A Schur complement for the Bose–Hubbard model on a graph of eight sites and 14 bonds

The bonds ⟨ij⟩ are 1–2, 1–3, 1–4, 2–5, 2–6, 3–5, 3–7, 4–6, 4–7, 4–8, 5–8, 6–7, 6–8, 7–8. N bosons have H = −Σ t(bᵢ†bⱼ + bⱼ†bᵢ) + Σ U nᵢ(nᵢ − 1)/2. Enclose the lowest eigenvalue E₀ for
  (a) N = 2; t = 2; U = 3
  (b) N = 2; t = 3 on 4–6, 4–7, 6–8, 7–8 and 1 elsewhere; U = 2 on sites 1, 2, 3, 5 and 8 elsewhere
  (c) N = 2; t = 3 on 4–8, 6–7 and 1 elsewhere; U = 3 on sites 1, 2, 3, 5 and −2 elsewhere

Bounds, including intermediate ones, are rounded outwards (lower ones down, upper ones up). Percentages come from the rounded numbers as printed.

(a) Use the symmetric wavefunction ψ of the N positions, labelled by the sites' occupations. A hop from a site with n bosons then carries a factor n. No off-diagonal element is positive, so by Perron–Frobenius some ground state is nonnegative and has every symmetry. Up to the site permutations (1 2 5 3)(4 6 8 7) and (1 5)(4 8), the amplitudes (with their weights) are ψ₁ on 20000000 (4), ψ₂ on 11000000 (8), ψ₃ on 10010000 (8), ψ₄ on 10001000 (4), ψ₅ on 10000100 (16), ψ₆ on 10000001 (8), ψ₇ on 00020000 (4), ψ₈ on 00010100 (8), ψ₉ on 00010001 (4). The weight w counts the configurations that share an amplitude, times N!/Π nᵢ!. H is symmetric for the squared norm Σ wψ², and ⟨H⟩ = Σ wψ(Hψ)/Σ wψ². On the amplitudes, H acts as
  (Hψ)₁ = 3ψ₁ − 8ψ₂ − 4ψ₃
  (Hψ)₂ = −4ψ₁ − 4ψ₄ − 4ψ₅
  (Hψ)₃ = −2ψ₁ − 8ψ₅ − 2ψ₆ − 2ψ₇
  (Hψ)₄ = −8ψ₂ − 4ψ₆
  (Hψ)₅ = −2ψ₂ − 4ψ₃ − 2ψ₅ − 4ψ₆ − 2ψ₈
  (Hψ)₆ = −2ψ₃ − 2ψ₄ − 8ψ₅ − 2ψ₉
  (Hψ)₇ = −4ψ₃ + 3ψ₇ − 8ψ₈ − 4ψ₉
  (Hψ)₈ = −4ψ₅ − 4ψ₇ − 4ψ₈ − 4ψ₉
  (Hψ)₉ = −4ψ₆ − 4ψ₇ − 8ψ₈

Single out ψ₈, which has the lowest diagonal entry. Call its index a, and write Hₐₖ for the coefficient of ψₖ in (Hψ)ₐ. The block Q of the other amplitudes has no positive off-diagonal element. So for any positive vector u, it exceeds the diagonal matrix of the ratios dₖ = (Qu)ₖ/uₖ by a sum of squares. Eliminating those amplitudes then proves H ≥ E, if E is below every dₖ and Σₖ HₐₖHₖₐ/(dₖ − E) ≤ Hₐₐ − E. With u = (1, …, 1) the ratios are −9, −12, −14, −12, −12, −14, −5, −8, and E = −14.9 passes:
  8/(−12 + 14.9) + 32/(−5 + 14.9) + 32/(−8 + 14.9) ≤ 10.6287 ≤ −4 + 14.9 = 10.9.

For an upper bound, ψ = (3, 4, 6, 4, 6, 6, 8, 9, 9) has Hψ = (−47, −52, −82, −56, −86, −86, −108, −128, −128) and ⟨H⟩ = (−564 − 1664 − 3936 − 896 − 8256 − 4128 − 3456 − 9216 − 4608)/(36 + 128 + 288 + 64 + 576 + 288 + 256 + 648 + 324) = −9181/652 ≤ −14.0812. Second-order perturbation theory, Hₐₐ − Σₖ HₐₖHₖₐ/(Hₖₖ − Hₐₐ), gives −4 − 4 − 32/7 − 8 ≈ −20.571, provably too low.

Hence −14.9 ≤ E₀ ≤ −14.0812, a gap of 5.8% of the trial energy's depth below the best unsymmetrized configuration (at 0). Numerically (uncertified) E₀ ≈ −14.0908, so the lower bound has 99% of the slack.

(b) Now
  (Hψ)₁ = 2ψ₁ − 4ψ₂ − 2ψ₃
  (Hψ)₂ = −2ψ₁ − 2ψ₄ − 2ψ₅
  (Hψ)₃ = −ψ₁ − 8ψ₅ − ψ₆ − ψ₇
  (Hψ)₄ = −4ψ₂ − 2ψ₆
  (Hψ)₅ = −ψ₂ − 4ψ₃ − ψ₅ − 4ψ₆ − ψ₈
  (Hψ)₆ = −ψ₃ − ψ₄ − 8ψ₅ − ψ₉
  (Hψ)₇ = −2ψ₃ + 8ψ₇ − 12ψ₈ − 2ψ₉
  (Hψ)₈ = −2ψ₅ − 6ψ₇ − 2ψ₈ − 6ψ₉
  (Hψ)₉ = −2ψ₆ − 2ψ₇ − 12ψ₈

Single out ψ₈. With u = (1, …, 1) the ratios are −4, −6, −11, −6, −10, −11, 4, −4, and E = −13.95 passes:
  2/(−10 + 13.95) + 72/(4 + 13.95) + 72/(−4 + 13.95) ≤ 11.7537 ≤ −2 + 13.95 = 11.95.

With u = (1, 1, 3, 1, 3, 3, 7, 11) the ratios are −8, −10, −35/3, −10, −28/3, −13, 4, −20/11, and E = −13.12 passes:
  2/(−28/3 + 13.12) + 72/(4 + 13.12) + 72/(−20/11 + 13.12) ≤ 11.1045 ≤ −2 + 13.12 = 11.12.

For an upper bound, ψ = (1, 1, 3, 1, 3, 3, 9, 13, 14) has Hψ = (−8, −10, −37, −10, −41, −42, −118, −170, −180) and ⟨H⟩ = (−32 − 80 − 888 − 40 − 1968 − 1008 − 4248 − 17680 − 10080)/(4 + 8 + 72 + 4 + 144 + 72 + 324 + 1352 + 784) = −9006/691 ≤ −13.0332. Second-order perturbation theory gives −2 − 2 − 36/5 − 36 = −47.2, provably too low.

Hence −13.12 ≤ E₀ ≤ −13.0332, a gap of 0.67% of the trial energy's depth below the best unsymmetrized configuration (at 0). Numerically E₀ ≈ −13.0462, so the lower bound has 85% of the slack.

(c) Now
  (Hψ)₁ = 3ψ₁ − 4ψ₂ − 2ψ₃
  (Hψ)₂ = −2ψ₁ − 2ψ₄ − 2ψ₅
  (Hψ)₃ = −ψ₁ − 4ψ₅ − 3ψ₆ − ψ₇
  (Hψ)₄ = −4ψ₂ − 2ψ₆
  (Hψ)₅ = −ψ₂ − 2ψ₃ − 3ψ₅ − 2ψ₆ − ψ₈
  (Hψ)₆ = −3ψ₃ − ψ₄ − 4ψ₅ − ψ₉
  (Hψ)₇ = −2ψ₃ − 2ψ₇ − 4ψ₈ − 6ψ₉
  (Hψ)₈ = −2ψ₅ − 2ψ₇ − 6ψ₈ − 2ψ₉
  (Hψ)₉ = −2ψ₆ − 6ψ₇ − 4ψ₈

Single out ψ₈. With u = (1, …, 1) the ratios are −3, −6, −9, −6, −8, −9, −10, −8, and E = −12.19 passes:
  2/(−8 + 12.19) + 8/(−10 + 12.19) + 8/(−8 + 12.19) ≤ 6.0397 ≤ −6 + 12.19 = 6.19.

With u = (1, 1, 3, 1, 3, 3, 11, 10) the ratios are −7, −10, −11, −10, −22/3, −32/3, −8, −36/5, and E = −11.13 passes:
  2/(−22/3 + 11.13) + 8/(−8 + 11.13) + 8/(−36/5 + 11.13) ≤ 5.1184 ≤ −6 + 11.13 = 5.13.

For an upper bound, ψ = (1, 1, 3, 1, 3, 3, 12, 10, 11) has Hψ = (−7, −10, −34, −10, −32, −33, −136, −112, −118) and ⟨H⟩ = (−28 − 80 − 816 − 40 − 1536 − 792 − 6528 − 8960 − 5192)/(4 + 8 + 72 + 4 + 144 + 72 + 576 + 800 + 484) = −5993/541 ≤ −11.0776. Second-order perturbation theory gives −6 − 2/3 − 2 − 4/3 = −10, provably too high.

Hence −11.13 ≤ E₀ ≤ −11.0776, a gap of 0.58% of the trial energy's depth below the best unsymmetrized configuration (at −2). Numerically E₀ ≈ −11.0873, so the lower bound has 81% of the slack.